Closed-walk bounds for the Γ-matrix Kitaev model on a modulated square lattice, K = (3, 1, 3, 2)

Spins 3/2, each with five anticommuting Hermitian matrices Γ that square to 1, sit on an infinite square lattice with a periodic pattern of couplings. Its 2D cell has three sites (A1, A2, B), and A1(1,0) is A1 shifted by (1,0) cells. Each cell's six bonds form four symmetry classes:
class 1, K₁ = 3: A1–B, A2–B (making three-site paths)
class 2, K₂ = 1: A1–A1(1,0), A2–A2(1,0) (making chains)
class 3, K₃ = 3: B–B(1,0) (making chains)
class 4, K₄ = 2: A1–A2(0,−1) (making dimers)
A site uses a different Γ for each of its bonds in H = Σ K ΓᵢΓⱼ. Bound the ground-state energy per site, e, without assuming a flux sector.

Bounds are rounded outwards (lower ones down, upper ones up). Gaps come from the printed bounds.

Kitaev's mapping turns H into free Majorana fermions with conserved bond signs uᵢⱼ = −uⱼᵢ = ±1. For the best signs, e = −⟨|ε|⟩/2, averaged over the eigenvalues ε of Mᵢⱼ = iKuᵢⱼ. Row sums show |ε| ≤ 12. The moments μₙ = ⟨εⁿ⟩ count closed walks, and odd loops cancel against their reverses. Let w₁, w₂, w₃, w₄, w₅, w₆ be the mean product of iu around these loops, from −1 (π flux) to 1:
w₁: A1–B–B(1,0)–A1(1,0), two squares a cell
w₂: A1–A1(1,0)–A2(1,−1)–A2(0,−1), one square a cell
w₃: A1–B–B(1,0)–A1(1,0)–A2(1,−1)–A2(0,−1), two hexagons a cell
w₄: A1–B–B(1,0)–B(2,0)–A1(2,0)–A1(1,0), two hexagons a cell
w₅: A1–B–A2–A2(1,0)–B(1,0)–A1(1,0), one hexagon a cell
w₆: A1–A1(1,0)–A1(2,0)–A2(2,−1)–A2(1,−1)–A2(0,−1), one hexagon a cell
With ΣK² = 15 at A1 and 36 at B,
  μ₂ = 22
  μ₄ = 990 + 144w₁ + (32/3)w₂
  μ₆ = 54808 + 15984w₁ + 800w₂ + 864w₃ + 648w₄ + 324w₅ + 16w₆
  μ₈ = 9931154/3 + 1395936w₁ + (173504/3)w₂ + 111744w₃ + 107136w₄ + 44496w₅ + (5248/3)w₆ + (180208/3)v
where −1 ≤ v ≤ 1 averages the 27 further loops a cell that 8 steps can trace.

Cauchy–Schwarz gives e ≥ −√μ₂/2 ≥ −2.3453. An even polynomial that touches t = |ε| from above at 3 and 7 uses more:
  53361 + 9223t² − 137t⁴ + t⁶ − 42000t = (t − 3)²(t − 7)²(121 + 20t + t²) ≥ 0.
Averaging gives 42000⟨|ε|⟩ ≤ 175445 − 3744w₁ − (1984/3)w₂ + 864w₃ + 648w₄ + 324w₅ + 16w₆, which is at most 545107/3, at w₁ = −1, w₂ = −1, w₃ = 1, w₄ = 1, w₅ = 1 and w₆ = 1. So e ≥ −545107/252000 > −2.1632.

For a trial sector, take u = 1 along each bond as listed, but −1 on A1–A1(1,0), A2–A2(1,0) and B(0,1)–B(1,1), repeated by (1,0) and (0,2). Then w₁ = −1, w₂ = −1, w₃ = 1, w₄ = 1, w₅ = 1 and w₆ = 1, and this sector has μ₄ = 2506/3 and μ₆ = 39876. Hölder's inequality gives e ≤ −√(μ₂³/μ₄)/2 ≤ −1.7851, and polynomials under |ε| of degree 8 and 60 give −2.0178 and −2.1176. An uncertified band sum is −2.1182.

Any even polynomial above |ε| on [0, 12] bounds e from below once every loop is given its worst flux. A linear program picks one of each degree, and Sturm's theorem checks it. The last two columns describe the uncertified optimum, and like the gap they use the loop relations.
degree | loop types | e ≥ | with loop relations | relative gap to −2.1176 | touches at t | w₁, w₂, w₃, w₄
2 | 0 | −2.3453 | −2.3453 | 11% | 4.7 | –
4 | 2 | −2.2743 | −2.2743 | 7.4% | 4.4, 12.0 | −1, −1
6 | 6 | −2.1621 | −2.1621 | 2.1% | 3.2, 7.2 | −1, −1, 1, 1
8 | 17 | −2.1590 | −2.1557 | 1.8% | 3.1, 7.0, 12.0 | −1, −1, 1, 1
10 | 60 | −2.1518 | −2.1332 | 0.74% | 2.4, 5.1, 7.6 | −1, −1, 1, 1
The 1992 loop relations at degree 10 are among the linear inequalities that follow when two loops' signs fix that of a third.

The best lower bound is the table's entry for degree 10 with loop relations, from a separate polynomial that isn't printed. So −2.1332 ≤ e ≤ −2.1176. At degree 10 with the loop relations, w₁ ≥ −0.76 would force e ≥ −2.1173, so over 88% of those squares have π flux; and w₂ ≥ −0.52 would force e ≥ −2.1173, so over 76% of those squares have π flux; and w₃ ≤ 0.52 would force e ≥ −2.1173, so over 76% of those hexagons have zero flux. Only w₁, w₂ and w₃ were tested in this way.